Sums of squares for a spin-½ chain with XIX, YYZ and XZ terms

Each site n ∈ ℤ has a spin ½, with Pauli matrices Xₙ, Yₙ, Zₙ, and

H = Σₙ [XₙXₙ₊₂ − 0.5 YₙYₙ₊₁Zₙ₊₂ − 2 XₙZₙ₊₁].

Bound the ground-state energy per site, e, by writing H as a constant plus squares.

Bounds are rounded outwards (lower ones down, upper ones up). Gaps come from the printed numbers.

Term by term, e ≥ −3.5. Anticommuting terms do better: (X₁X₃ − 2X₂Z₃ − 0.5Y₃Y₄Z₅)² = 5.25, so e ≥ −√5.25 ≥ −2.292.

A square A†A has a nonnegative mean, and a Pauli string's lies in [−1, 1]. Write ≃ for equality once summed over translates.
A = 1 − X₁Z₂ − Y₁Y₂ + Z₁X₂ has A†A = 4 − 4X₁Z₂ − 4Y₁Y₂ + 4Z₁X₂.
B = 8 − 2X₂Z₃ + Y₂Y₃ − 5X₃Z₄ + 4X₂X₄ − 2Y₁Y₂Z₃ has B†B = 114 − 32X₂Z₃ + 16Y₂Y₃ − 4Z₂X₃ − 80X₃Z₄ − 16Z₃X₄ + 64X₂X₄ − 32Y₁Y₂Z₃ ≃ 114 − 112X₁Z₂ + 16Y₁Y₂ − 20Z₁X₂ + 64X₁X₃ − 32Y₁Y₂Z₃.
The summand of H is then ≃ 0.0625 A†A + 0.015625 B†B − 2.03125 + 0.0625 Z₁X₂, so e ≥ −2.03125 − 0.0625 = −2.09375.

Matrix-product states of bond dimension χ give e ≤ −1.767 (χ = 2), −1.797 (χ = 4), −1.801 (χ = 8) and −1.802 (χ = 16 to 32). From its unrounded means, the best has ⟨A†A⟩ = 0.27 and ⟨B†B⟩ = 15.8. With their weights these contribute 0.017 + 0.247 = 0.264 to its excess of about 0.292 over −2.09375, and the leftover strings the rest. The best product state found has −1.618, which puts the correlation energy at about 0.184. Gaps to −1.802 below are fractions of that.

A semidefinite program finds the best squares built from all strings, of limited length, in a window of sites, with leftover terms of H bounded by their size:

most factors | most sites spanned | window | strings | e ≥ | gap | time
1 | 1 | 4 | 13 | −3.5 | 923% | 0.01 s
1 | 1 | 12 | 37 | −3.5 | 923% | 0.02 s
2 | 2 | 4 | 40 | −2.051 | 135% | 0.02 s
2 | 2 | 10 | 112 | −1.983 | 98% | 0.3 s
2 | 3 | 6 | 100 | −1.921 | 65% | 0.2 s
3 | 3 | 4 | 112 | −2.042 | 130% | 0.1 s
3 | 3 | 6 | 208 | −1.883 | 44% | 2 s
2 | 3 | 10 | 184 | −1.898 | 52% | 3 s

So −1.883 ≤ e ≤ −1.802. The lower bound comes from the row (3, 3, 6), by a separate certificate that is not printed. The row (2, 3, 6) falls from −1.921 to −1.934 when the squares may not use Yₙ anywhere, −1.933 without XₙZₙ₊₁, −1.932 without Zₙ, −1.931 without Xₙ, −1.930 without ZₙXₙ₊₁, −1.927 without XₙYₙ₊₁, −1.926 without XₙXₙ₊₁ and −1.925 without the identity. Other strings, which it uses no more than these, were not tested.

uncertified mean | best row's optimum | trial state
XₙXₙ₊₂ | −0.612 | −0.580
YₙYₙ₊₁Zₙ₊₂ | 0.083 | 0.102
XₙZₙ₊₁ | 0.614 | 0.586
YₙYₙ₊₁ | −0.270 | −0.226
ZₙXₙ₊₁ | −0.613 | −0.572